Is there a gap in a qutrit chain with the moves 01 ↔ 10, 02 ↔ 11 and 12 ↔ 21?

Each site of an infinite chain has the states |0⟩, |1⟩, |2⟩, and H = Σhᵢ, where hᵢ acts on 2 consecutive sites as P₁ + P₂ + P₃ + 2P₄, with orthogonal projectors on
P₁: |01⟩ − 2|10⟩
P₂: |02⟩ − |11⟩
P₃: |12⟩ − |21⟩
P₄: the span of |20⟩, |22⟩
Bound Δ, the infimum of the positive spectrum over all finite defects and domain walls between zero-energy states.

All bounds are rounded outwards (lower ones down, upper ones up). The percentage width comes from the printed bounds, as does the percentage after “at least”, which is rounded down.

The moves conserve the count N(1) + 2N(2). Up to period 3, the repeating pattern on which no term acts is 0.

Upper bounds. H maps a finite defect in such patterns only to other shapes and positions of it, and any positive level among these is at least Δ (z is the Bloch phase per step, tried at ±1). A search of hundreds of defects for low levels gave this example:
- …000 1 000… only hops, in steps of 1. On it 5H = 5 − 2z − 2z⁻¹. At z = 1 this is 1/5.

On 3 sites, h₁+h₂ splits the strings on which it acts into connected classes:
001 010 100: [[1,−2,0], [−2,5,−2], [0,−2,4]]/5, eigenvalues 0, 3/5, 7/5
002 011 020 101 110: [[5,−5,0,0,0], [−5,7,0,−4,0], [0,0,25,0,−5], [0,−4,0,10,−4], [0,0,−5,−4,13]]/10, characteristic polynomial 50x⁵ − 300x⁴ + 617x³ − 518x² + 150x − 1, eigenvalues 0.00683, 0.626, 1.11, 1.56, …
012 021 102 111: [[7,−5,−4,0], [−5,10,0,−5], [−4,0,13,−5], [0,−5,−5,10]]/10, characteristic polynomial 40x⁴ − 160x³ + 200x² − 80x + 1, eigenvalues 0.0129, 0.840, 1.16, 1.99
022 112 121 202 211: [[5,−1,0,0,0], [−1,2,−1,0,0], [0,−1,2,0,−1], [0,0,0,5,−1], [0,0,−1,−1,2]]/2, characteristic polynomial (4x² − 14x + 9)(4x³ − 18x² + 21x − 4), eigenvalues 0.236, (7 − √13)/4, 1.58, (7 + √13)/4, …
120 201 210: [[25,0,−5], [0,22,−4], [−5,−4,13]]/10, characteristic polynomial (x − 1)(5x² − 25x + 31), eigenvalues 1, (25 − √5)/10, (25 + √5)/10
122 212 221: [[5,−1,0], [−1,2,−1], [0,−1,5]]/2, characteristic polynomial (2x − 5)(2x² − 7x + 4), eigenvalues (7 − √17)/4, 5/2, (7 + √17)/4
200: 2
220 (and 1 more with this spectrum): 4

A short certificate, checked exactly, is M = 0.87{h₁,h₂} + 0.13{h₂,h₃} + {h₁,h₃} + ΣᵢΣ_P aᵢ(P) g(P) Pᵢ ≥ 0, where h = Σg(P) P:
projector | g | a₁, a₂, a₃ | g − Σa
P₁ | 1 | 0.35, 0.43, 0.04 | 0.18
P₂ | 1 | 0.1, 0.45, 0.27 | 0.18
P₃ | 1 | 0.2, 0.3, 0.32 | 0.18
P₄ | 2 | 0.7, 0.99, 0.13 | 0.18
The anticommutators have total weight 1 at each distance up to 2, as in H², and farther terms commute and have products ≥ 0. So the translates of M add up to at most H² − 0.18H, and Δ ≥ 0.18.

Lower bounds. Let εₘ be the least nonzero level of m consecutive terms with open ends. Terms more than 1 apart commute, so their products are ≥ 0, and ‖h‖ ≤ 2. Squaring the block and adding its translates, as Knabe did, then gives Δ ≥ (mεₘ − 2)/(m − 1), which no length below makes positive. More flexibly, a semidefinite program makes Σᵢⱼhᵢhⱼ/(m − |i − j|) − γΣhᵢ/m + Y⊗1 − 1⊗Y ≥ 0 on the block, where Y acts on the excited states of m − 1 terms, within each class of strings that they connect. Over all translates Y cancels and only distant products are missing, so H² ≥ γH and Δ ≥ γ.
m | largest matrix | εₘ ≥ | in the class of | unknowns in Y | γ | seconds
2 | 5 | 0.00682 | 002 | 5 | fails (≈ −0.83) | 0.04
3 | 12 | 0.00711 | 0002 | 58 | 0.199999 | 0.09
4 | 30 | 0.00710 | 00002 | – | not run | 0.03
5 | 76 | 0.00709 | 000002 | – | not run | 0.07
6 | 196 | 0.00709 | 0000002 | – | not run | 0.3

What mattered at m = 3. Each version of that inequality is limited by a worst block state (uncertified), whose products at distance 0, 1, … add up to about the best γ, in units of its energy. With Y = 0 it has 2, 56, 42% of its energy on successive terms, whereas Y forces equal shares.
version | % of its energy in the leading parts of h | products by distance | γ
Y = 0 | P₂: 53, P₁: 29, P₄: 18 | 1.181, −1.753, 0.026 | none
no products beyond distance 1 | P₃: 33, P₄: 32, P₂: 29, P₁: 6 | 1.3191, −1.2399 | 0.0791
full | P₁: 100 | 1.000, −0.800, ≈0 | 0.199999

So 0.199999 ≤ Δ ≤ 1/5, a width of under 0.001% of the upper bound. The level ε₆ ≤ 0.00710, with ≈0, ≈0, <1, 3, 57, 40% of its energy on successive terms, lies at least 96% below Δ: the ends put it inside the bulk gap.